Frustrating spins 1/2 and 5/2 on a Möbius ladder with 3 rungs

Sites 1, 2, 4, 5, 6 have spin s = 1/2; site 3 has spin s = 5/2. H = Σ J Sᵢ·Sⱼ over 9 bonds:
J = 1 on 1–6, 3–6, 5–6
J = −1 on 1–4, 2–5
J = x on 1–2, 2–3, 3–4, 4–5
As x rises from 0, bound the first point x* at which the ground state's total spin changes.

Bounds are rounded outwards (lower ones down, upper ones up), and the intercepts and slopes of the states' lines are rounded up. Percentages come from the printed bounds.

Write H = A + xB. For x ≤ 0, Lieb–Mattis applies to the sublattices {1…5} and {6}, of spins 4×1/2 + 5/2 = 9/2 and 1/2, so S = 4. Let E be the lowest energy with S = 4, and F that of the other 5 sectors. Certified diagonalization (<0.1 s) gives, at x = 0:
S | multiplets | energy ≥ | slope ⟨B⟩ ≤
0 | 1 | −1.751 | −2.999
1 | 5 | −2.060 | −2.979
2 | 10 | −2.329 | −2.014
3 | 10 | −2.552 | 0.213
4 | 5 | −2.736 | 2.916
5 | 1 | 1.249 | 3.001

Split B into solvable pieces, with S(…) summing spins:
  S₂·S(1,3) ≥ −(1/2)×(3 + 1) = −2; likewise S₄·S(3,5)
So B ≥ −2×2 = −4. By Weyl, F ≥ −2.552 − 4x while E's state at x = 0 gives E ≤ −2.735 + 2.916x, so x* ≥ 0.183/6.916 ≥ 0.0264.

E and F are concave, so they lie above their chords and below their states' lines ⟨A⟩ + x⟨B⟩. The spin holds while one of E's lines is under F's chords, and has changed once one of F's lines is under E's chords. A coarse scan first finds the spin changed at x = 0.5, so start there.
x = 0.5: E ≥ −1.311 with line −2.68 + 2.742x, and F ≥ −3.979 (S = 2) with line −2.095 − 3.765x.
  −2.735 + 2.916x minus F's chord is −0.183 at 0 and 2.702 at 0.5, so x* ≥ 0.5×0.183/2.885 ≥ 0.031.
  S = 3's line from x = 0, −2.551 + 0.213x, minus E's chord is 0.185 at 0 and −1.1335 at 0.5, so x* ≤ 0.5×0.185/1.3185 ≤ 0.071.
x = 0.05: E ≥ −2.591 with line −2.735 + 2.908x, and F ≥ −2.542 (S = 3) with line −2.549 + 0.156x.
  [0, 0.05] is safe: at worst, at 0.05, −2.589 < −2.542.
  −2.735 + 2.908x minus F's chord is −0.0476 at 0.05 and 2.698 at 0.5, so x* ≥ 0.05 + 0.45×0.0476/2.7456 ≥ 0.057.
  −2.549 + 0.156x minus E's chord is 0.0498 at 0.05 and −1.16 at 0.5, so x* ≤ 0.05 + 0.45×0.0498/1.2098 ≤ 0.069.
x = 0.075: E ≥ −2.5177 with line −2.7353 + 2.9029x, and F ≥ −2.5384 (S = 3) with line −2.5483 + 0.1326x.
  −2.7353 + 2.9029x minus F's chord is −0.048155 at 0.05 and 0.0208175 at 0.075, so x* ≥ 0.05 + 0.025×0.048155/0.0689725 ≥ 0.06745.
  −2.5483 + 0.1326x minus E's chord is 0.04933 at 0.05 and −0.020655 at 0.075, so x* ≤ 0.05 + 0.025×0.04933/0.069985 ≤ 0.06763.

So 0.06745 ≤ x* ≤ 0.06763. The width is 0.27% of the lower end, and Weyl's bound reached 39% of that end. To first order in x, S = 3 would cross at (−2.552 + 2.736)/(2.916 − 0.213) ≈ 0.0681. Classical spins start to cant near 0.0682. Further diagonalization finds a ground state with S = 3 at x = 0.0678; S = 2 at x = 0.5, 1, 1.5, 2, 3, 5 and 10.